Is there a complete gap above band 4 of an orthorhombic lattice with space group Pccn?

An atom in the infinite continuum has H = −∇² + V with

V = 2.5 sin x sin y + 3 cos x cos y cos z − sin 2x cos y sin z.

The coordinates are the phases bᵢ·r of the cell's reciprocal basis, so ∇² = ∂x² + 1.5∂y² + 2∂z², with energies in units of ħ²b₁²/2m. Reciprocal vectors G = (h, j, l) have integer entries, and |G|² = h² + 1.5j² + 2l². Bound Δ = min E₅(k) − max E₄(k), over the whole Brillouin zone of the primitive cell.

Bounds are rounded outwards (lower ones down, upper ones up), and squared distances are rounded up. Percentages and bounds on Δ come from the printed numbers, unless marked “before rounding” or “by slope”.

Term by term V ≥ −(2.5×1 + 3×1 + 1×1) = −6.5, and subdividing the cell proves V ≥ v = −3.02.

Symmetry and time reversal leave 1/8 of the zone, a polyhedron with corners Γ = (0, 0, 0), X = (1/2, 0, 0), Y = (0, 1/2, 0), Z = (0, 0, 1/2), S = (1/2, 1/2, 0), U = (1/2, 0, 1/2), T = (0, 1/2, 1/2) and R = (1/2, 1/2, 1/2), where |k|² ≤ 9/8. Plane waves up to a cutoff give upper bounds. On the rest H(k) ≥ d(G) = (|G| − |k|max)² − 3.02. If every d exceeds 1.3, subtracting Σ V|G⟩⟨G|V/(d − 1.3) over them (Schur) gives a lower matrix, whose levels below 1.3 are lower bounds at every k. Where a coarse search puts the edges, the two matrices give:

G² up to | waves | least d | E₄ at X | E₅ at R
4.5 | 29 | (√5.5 − 1.06)² − 3.02 ≈ −1.4 | ≤ 1.044, no lower bound | ≤ 0.938, no lower bound
9 | 71 | (√9.5 − 1.06)² − 3.02 ≈ 1.1 | ≤ 0.853, no lower bound | ≤ 0.591, no lower bound
15.5 | 149 | (√16 − 1.06)² − 3.02 ≈ 5.6 | [0.736, 0.749] | [0.511, 0.533]
23.5 | 273 | (√24 − 1.06)² − 3.02 ≈ 11.7 | [0.74227, 0.74305] | [0.52331, 0.52432]
32.5 | 439 | (√33 − 1.06)² − 3.02 ≈ 18.9 | [0.742522, 0.742554] | [0.523732, 0.523797]

With 439 waves, the symmetry points and corners (not all listed) show that Δ ≤ 0.524 − 0.742 = −0.218:

k | levels for V = 0 | lower bands, roughly | E₄ | E₅
Γ | 0, 1 (×2), 3/2 (×2) | −0.75, −0.24, 0.35 | [0.700, 0.701] | [0.759, 0.760]
X | 1/4 (×2), 7/4 (×4) | −0.57, −0.57, 0.74 | [0.742, 0.743] | [0.937, 0.938]
Y | 3/8 (×2), 11/8 (×4) | −0.53, −0.53, 0.56 | [0.556, 0.558] | [1.024, 1.025]
Z | 1/2 (×2), 3/2 (×4) | −0.29, −0.29, 0.26 | [0.255, 0.256] | [0.596, 0.597]
S | 5/8 (×4), 21/8 (×12) | −0.51, −0.51, 0.39 | [0.393, 0.395] | [1.165, 1.166]
R | 9/8 (×8) | −0.17, −0.17, 0.15 | [0.147, 0.148] | [0.523, 0.524]

In between, use that H(k) − |k|² is affine in k. Cut the domain into six cells and freeze the four lowest states of each centre. Their top Ritz value is at least E₄ and convex in k, so the corners prove E₄ ≤ 1.683:

corners | top Ritz value there
Γ, Z, T, R | 1.515, 0.455, 0.132, 0.518
Γ, Z, U, R | 1.683, 0.408, 0.010, 0.449
Γ, Y, T, R | 1.074, 1.041, 0.402, 0.695
Γ, Y, S, R | 1.248, 0.738, 0.641, 0.857
Γ, X, U, R | 1.404, 1.120, 0.196, 0.549
Γ, X, S, R | 1.206, 0.923, 0.690, 0.840

For E₅, cut the domain afresh, and in each cell add to the lower matrix a large multiple of the projector on the centre's four lowest states. That has rank four, so the least eigenvalue μ is still at most E₅. For any point c, μ − |k − c|² is concave in k, so its least value at the corners bounds the whole cell. With rounded entries this gives E₅ ≥ −0.121:

corners | μ there | c | squared distance to c | least difference
Γ, Z, T, R | 0.556, 0.447, 0.995, 0.374 | (0.28, 0.28, 0.3) | 0.376, 0.276, 0.231, 0.201 | 0.171
Γ, Z, U, R | 0.228, 0.468, 1.116, 0.375 | (0.22, 0.22, 0.22) | 0.218, 0.278, 0.308, 0.353 | 0.010
Γ, Y, T, R | 0.441, 0.994, 0.769, 0.236 | (0.3, 0.3, 0.3) | 0.405, 0.330, 0.230, 0.180 | 0.036
Γ, Y, S, R | 0.379, 0.909, 0.993, 0.038 | (0.33, 0.33, 0.33) | 0.491, 0.371, 0.291, 0.131 | −0.112
Γ, X, U, R | 0.188, 0.923, 1.042, 0.299 | (0.23, 0.23, 0.23) | 0.239, 0.259, 0.299, 0.329 | −0.051
Γ, X, S, R | 0.343, 0.835, 0.985, 0.025 | (0.32, 0.32, 0.32) | 0.461, 0.391, 0.286, 0.146 | −0.121

Conversely, E₄ ≥ 0.7512 at (25/64, 0, 0) and E₅ ≤ 0.4721 at about (0.500, 0.500, 0.299), both found by the bisection below, so Δ ≤ −0.2791. The slack is the distance to that, as a share of its size. Now bisect the worst cell repeatedly, each half keeping its parent's bound if that is better. Here the corner values and distances aren't rounded. For comparison, the last column uses only that √(E + 3.02) has slope at most 1 in k, with at least as many cells.

cells | max E₄ ≤ | min E₅ ≥ | Δ ≥ | slack | time | Δ ≥, by slope
6 + 6 | 1.683 | −0.120 | −1.803 | 546% | 0.8 s | −4.688
8 + 8 | 1.482 | −0.041 | −1.523 | 446% | 1.2 s | −4.259
40 + 40 | 0.941 | 0.367 | −0.574 | 106% | 8.1 s | −2.380
200 + 200 | 0.766 | 0.458 | −0.308 | 10% | 42 s | −1.366
800 + 800 | 0.7525 | 0.4715 | −0.2810 | 0.68% | 160 s | −0.844

So −0.2810 ≤ Δ ≤ −0.2791, and the bands overlap. Before rounding, the cutoff's uncertainty in the two levels behind the upper bound makes up 3.7% of this interval. Discarding the cells whose bounds rule them out puts the minimum within 0.36 of (0.5, 0.5, 0.299), up to symmetry. The symmetry points and corners alone overestimate Δ by at least 0.523 − 0.743 + 0.2791 = 0.0591.

The same proof at other depths gives:

V scaled by | max E₄ | min E₅ | Δ
0.5 | [1.436, 1.455] | [0.948, 0.951] | [−0.507, −0.485]
1 | [0.7512, 0.7525] | [0.4715, 0.4721] | [−0.2810, −0.2791]
1.5 | [−0.063, −0.059] | [−0.239, −0.226] | [−0.180, −0.163]
2 | [−0.935, −0.927] | [−1.077, −1.055] | [−0.150, −0.120]